Second-order bounds on the dipole moment μ_y of bromoethane

Bromoethane, C₂H₅Br, has the SMILES CCBr, whose order numbers its heavy atoms. The conformer taken has these (x, y, z) in Å and their images under x → −x: C1 (0, 0.48, −0.65), C2 (0, −0.57, 0.44), Br3 (0, 0.25, 2.21), H on C1 (−0.89, 1.13, −0.59), H on C1 (0, 0, −1.64), H on C2 (−0.89, −1.21, 0.40). Ĥ is the Coulomb Hamiltonian of 8 electrons (44 more are frozen) in 8 orbitals: 6a″² 18a′² 19a′² 7a″² of Hartree–Fock (RHF) in cc-pVDZ, and the span of their 4 most occupied MP2 natural virtuals. Its rounded integrals define a finite-basis problem, not the continuum one. Energies are in Eh, with totals counted from E(RHF) = −2651.040 Eh. The Fock levels are 6a″ −0.520 (51% on H), 18a′ −0.473 (50% on Br3), 19a′ −0.395 (93% on Br3), 7a″ −0.394 (93% on Br3), 20a′ 0.305, 8a″ 0.694, 21a′ 0.780 and 9a″ 0.783. Percentages are uncertified weights of orbitals on atoms (all H together) and, below, of vectors in excitations i → a of the RHF determinant (only the largest are listed).

ψ is the lowest of 900 ¹A′ states (in Cs), and A is the dipole moment μ_y, Σqy over all charges q, about the centre of nuclear charge (in D). Operators are projected on these states. Enclose ⟨A⟩ in ψ with a width quadratic in the error of the trial states φ: Ritz vectors in the Hartree–Fock determinant's Krylov spaces. A sharp floor under the second level may be used. Bounds are rounded outwards. Widths are taken from the printed bounds; other table entries, intermediate steps and diagnostics use unrounded values.

As exceptions, shares of the width and ratios quoted in the text come from the printed numbers. The bound s on the sine of φ's angle to ψ is rounded up.

The one-electron matrix of A has the rounded eigenvalues −2.62, −2.44, −0.9, −0.7, 0.01, 1.24, 2.12, 2.25, and the frozen electrons add 0.24. Filling the unrounded ones from either end with 4 pairs gives A₋ = −13.1 ≤ A ≤ A₊ = 11.5. The second ¹A′ level (97% 19a′ → 20a′), rounded down, is β = 0.346. A verified Cholesky factorization of Ĥ − β plus a rank-one term proves that only ψ lies below it (this step needs the whole matrix, and is not timed below). Let E and a be the means in φ, r = (Ĥ − E)φ, σ = ‖r‖ and f = (A − a)φ. By Temple and Eckart, the sine of φ's angle to ψ is at most s = σ/√(σ² + (β − E)²).

For x ⊥ φ, subtracting [Ĥ, |x⟩⟨φ| − |φ⟩⟨x|] from A leaves ⟨A⟩ unchanged since ψ is an eigenstate (the hypervirial theorem). In φ, the mean becomes a′ = a − 2⟨r, x⟩ and the spread ρ = ‖f − Kx‖, where K is Ĥ − E projected off φ. Splitting ψ along and across φ then puts ⟨A⟩ between a′ ∓ 2sρ + s²(A∓ − a′ ∓ 2σ‖x‖), and solving Kx ≈ f removes the term linear in s.

Krylov 6 has E = −0.0475 and σ = 0.004057, so s = 0.004057/√(0.004057² + 0.3935²) ≈ 0.0104. It has a = −0.80877, ‖f‖ = 4.280 and ⟨r, f⟩ = 0.00215. On f, K has mean 0.90431 and root mean square 0.91758, so the best multiple is x = (0.90431/0.91758²) f = 1.07 f, with ρ = 4.280×√(1 − (0.90431/0.91758)²) ≈ 0.725. With x minimizing ρ among m vectors f, Kf, …:
m | ms | ρ | ‖x‖ | a′ | 2sρ | lower | upper
0 | – | 4.28 | 0 | −0.80877 | 0.0882 | −0.90 | −0.71
1 | 2 | 0.725 | 4.60 | −0.81339 | 0.0150 | −0.830 | −0.797
2 | 7 | 0.375 | 4.90 | −0.81538 | 0.00773 | −0.825 | −0.806
4 | 12 | 0.134 | 5.08 | −0.81643 | 0.00276 | −0.8206 | −0.8123
8 | 19 | 0.0251 | 5.14 | −0.81650 | 0.000517 | −0.8184 | −0.8146
16 | 26 | 0.000134 | 5.14 | −0.81641 | 2.77×10⁻⁶ | −0.8178 | −0.8150

At m = 16 the bounds are −0.81641 − 2.77×10⁻⁶ − 0.000106×(12.28 + 0.042) and −0.81641 + 2.77×10⁻⁶ + 0.000106×(12.32 + 0.042). The two terms in ρ are then 0.20% of the width, against 93% at m = 0. The last x is 26% 18a′ → 20a′, 24% 7a″ → 9a″ and 22% 19a′ → 21a′, and its largest contributions to a′ − a are −0.0091 (18a′ → 20a′) and 0.0016 (7a″ → 8a″).

Diagonalization gives −0.81642, from which these errors are counted. Each row uses the first m within 15% of its best width, and the last column divides its width by 0.0267, the distance from RHF's −0.7897 to the uncertified true −0.8164 (A₋ or A₊ marks a bound no better than that):
φ | dimension | σ | s | error of a | of the last a′ | width at m = 0 | m used | lower | upper | relative width
RHF | 1 | 0.289 | 0.641 | 0.027 | −0.0085 | 23 | 2 | −9 | 7 | 600
Krylov 2 | 2 | 0.0705 | 0.178 | 0.023 | −0.0018 | 4.0 | 4 | −1.29 | −0.34 | 36
Krylov 4 | 4 | 0.0135 | 0.0344 | 0.014 | −5.4×10⁻⁵ | 0.63 | 8 | −0.834 | −0.800 | 1.3
Krylov 6 | 6 | 0.00406 | 0.0104 | 0.0076 | 6.1×10⁻⁶ | 0.19 | 16 | −0.8178 | −0.8150 | 0.10
Krylov 8 | 8 | 0.00177 | 0.00451 | 0.0033 | 9.2×10⁻⁷ | 0.078 | 16 | −0.81667 | −0.81616 | 0.019

From Krylov 2 to Krylov 8, s falls 39-fold, the plain width 51-fold and the corrected one 1900-fold. The RHF value, −0.789712, is first excluded by Krylov 4, and Krylov 8 proves that correlation in this space lowers ⟨A⟩ by 0.02644 to 0.02696 D. ⟨A⟩ is negative, as Krylov 2 is the first to prove. Of the uncertified shift, −0.0267, changes of occupation (chiefly 18a′ −0.018, 19a′ −0.016, 7a″ −0.022, 20a′ +0.021 and 21a′ +0.013) supply −0.0053. The other −0.0214 is off-diagonal, A_pq times the density matrix, with its largest terms from 18a′–20a′ (2×1.35×(−0.0150) ≈ −0.041) and 7a″–8a″ (2×0.968×0.00723 ≈ 0.014).